Exactly solvable pieces for the mixed-spin (3/2, 2) Heisenberg model on the diamond-decorated honeycomb lattice, J = (1, −1)

Spins 3/2 (A sites) and 2 (B sites) sit on the infinite honeycomb lattice with every bond replaced by a bonded pair of sites, each joined to both its ends. Its 2D cell has eight sites (A1, A2, B1 to B6), and B3(−1,0) is B3 shifted by (−1,0) cells. Each cell's 15 bonds form two symmetry classes:
class 1, J₁ = 1: A1–B1, A1–B2, A1–B3(−1,0), A1–B4(−1,0), A1–B5, A1–B6, A2–B1, A2–B2, A2–B3, A2–B4, A2–B5(0,1), A2–B6(0,1) (making a connected net)
class 2, J₂ = −1: B1–B2, B3–B4, B5–B6 (making dimers)
H = Σ J Sᵢ·Sⱼ counts each bond once, with ħ = 1. Bound the ground-state energy per site, e.

Decimal bounds are rounded outwards (lower ones down, upper ones up). Gaps and percentages come from the printed numbers.

Let cₖ be the mean of ⟨S·S⟩ over class k. The classes have 3/2 and 3/8 bonds per site, so e = (3/2)c₁ − (3/8)c₂. An operator inequality on a small piece, averaged over its symmetry copies, constrains c₁ and c₂ in any state. Minimizing e under such constraints gives a lower bound. A piece's sites are numbered as listed, and a sum of spins shares its letter with its quantum number.

Single bonds allow −9/2 ≤ c₁ ≤ 3 for spins 3/2 and 2 and −6 ≤ c₂ ≤ 4 for spins 2 and 2, so e ≥ −33/4, with the optimum c = (−9/2, 4).

Stars.
(a) On the six-arm star {A1, B1, B2, B5, B6, B3(−1,0), B4(−1,0)}, K = S₂+…+S₇ and T = S₁+K give S₁·K = (1/2)T(T+1) − (1/2)K(K+1) − 15/8, with minimum −39/2 at (K, T) = (12, 21/2) (next −18 at (11, 19/2), then −33/2 at (10, 17/2)). Its six bonds of class 1 give 6c₁ ≥ −39/2, which the last optimum's −27 violates.
By c₂ ≤ 4 and (a), e = (3/8)(−c₂) + (1/4)(6c₁) ≥ −3/2 − 39/8 = −51/8, now at c = (−13/4, 4).

Simplices gain nothing, as c = (−13/4, 4) still satisfies the one inequality kept for these pieces: 2c₁ + c₂ ≥ −15/2, from equal weights on the triangle {A2, B1, B2}.

Complete multipartite pieces.
(b) On the square {A1, A2, B1, B2} (opposite corners first), K = S₁+S₂, L = S₃+S₄ and T = K+L give K·L = (1/2)T(T+1) − (1/2)L(L+1) − (1/2)K(K+1), with minimum −15 at (K, L, T) = (3, 4, 1) (next −13 at (3, 4, 2)). Its four bonds of class 1 give 4c₁ ≥ −15, which the last optimum's −13 satisfies.
They gain nothing, as c = (−13/4, 4) still satisfies the one inequality kept for these pieces.

Pieces with weighted inner bonds.
(c) On the three-triangle windmill {A1, B1, B2, B5, B6, B3(−1,0), B4(−1,0)}, K = S₂+S₃, L = S₄+S₅, M = S₆+S₇, N = K+L+M and T = S₁+N give 8S₁·N + 3S₆·S₇ + 3S₄·S₅ + 3S₂·S₃ = 4T(T+1) − 4N(N+1) + (3/2)M(M+1) + (3/2)L(L+1) + (3/2)K(K+1) − 69, with minimum −120 at (K, L, M, N, T) = (3, 3, 3, 9, 15/2), (3, 3, 4, 10, 17/2), (3, 4, 4, 11, 19/2) and (4, 4, 4, 12, 21/2) (next −117), up to swapping like groups of sites. Its bonds 1–2, 1–3, 1–4, 1–5, 1–6, 1–7 (class 1) and 2–3, 4–5, 6–7 (class 2), counted with their weights, give 48c₁ + 9c₂ ≥ −120, which the last optimum's −120 just meets.
They gain nothing, as c = (−13/4, 4) still satisfies all 32 inequalities kept for these pieces. The others aren't listed here.

Trial states give upper bounds.
Put B1, B2, B3, B4, B5 and B6 down and A1 and A2 up in every cell. Then 12 of 12 and 0 of 3 bonds are antiparallel, so c = (−3, 4) and e ≤ −6.
On each antiparallel bond, with i up and j down, now apply exp(−2iθ SˣᵢSʸⱼ), and write s = sin θ, u = cos θ. These gates commute, and a partner of spin S shortens a site's mean spin by u^(2S). Summing 2S over a site's partners gives m = 24 (A1, A2) and 6 (B1, B2, B3, B4, B5, B6). With g = uᵐ⁻¹, a gated bond's ⟨S·S⟩ is multiplied by gᵢgⱼ + s(gᵢ + gⱼ), and any other's by u^(2S) for each partner that its ends don't share:
  c₁ = −3u²⁸ − 3su⁵ − 3su²³
  c₂ = 4
At s = 0.07, c ≈ (−3.2065, 4) and e ≤ −6.3097.

Each row keeps the pieces above it, except in the last column. Gaps run from the exact fractions above to the −6.3097 of the gated state, relative to its magnitude.
pieces added | inequalities kept for these pieces (the strongest for each left side) | e ≥ | gap | e ≥ from these and single bonds
single bonds | 4 | −8.2500 | 31% | −8.2500
stars | 3 | −6.3750 | 1.0% | −6.3750
simplices | 1 | −6.3750 | 1.0% | −8.2500
complete multipartite pieces | 1 | −6.3750 | 1.0% | −7.1250
pieces with weighted inner bonds | 32 | −6.3750 | 1.0% | −6.3750
The last column also rests on:
  for complete multipartite pieces, e = (3/8)(−c₂) + (3/8)(4c₁) ≥ −3/2 − 45/8 = −57/8
  for pieces with weighted inner bonds, e = (21/32)(−c₂) + (1/32)(48c₁ + 9c₂) ≥ −21/8 − 15/4 = −51/8
Of the inequalities kept in all rows together, 33 aren't printed above, as no bound in the table needs them.

So −6.3750 ≤ e ≤ −6.3097. The gated state leaves slack 0 in c₂ ≤ 4 and 0.2610 in (a). Multiplied by 3/8 and 1/4, that is 0% and 100% of the gap of 0.0653. With e ≤ −6.3097, single bonds and the lettered inequalities force −3.250 ≤ c₁ ≤ −3.206; c₂ ≥ 3.900. Separable pairs have c₁ ≥ −3, so there are entangled bonds in class 1.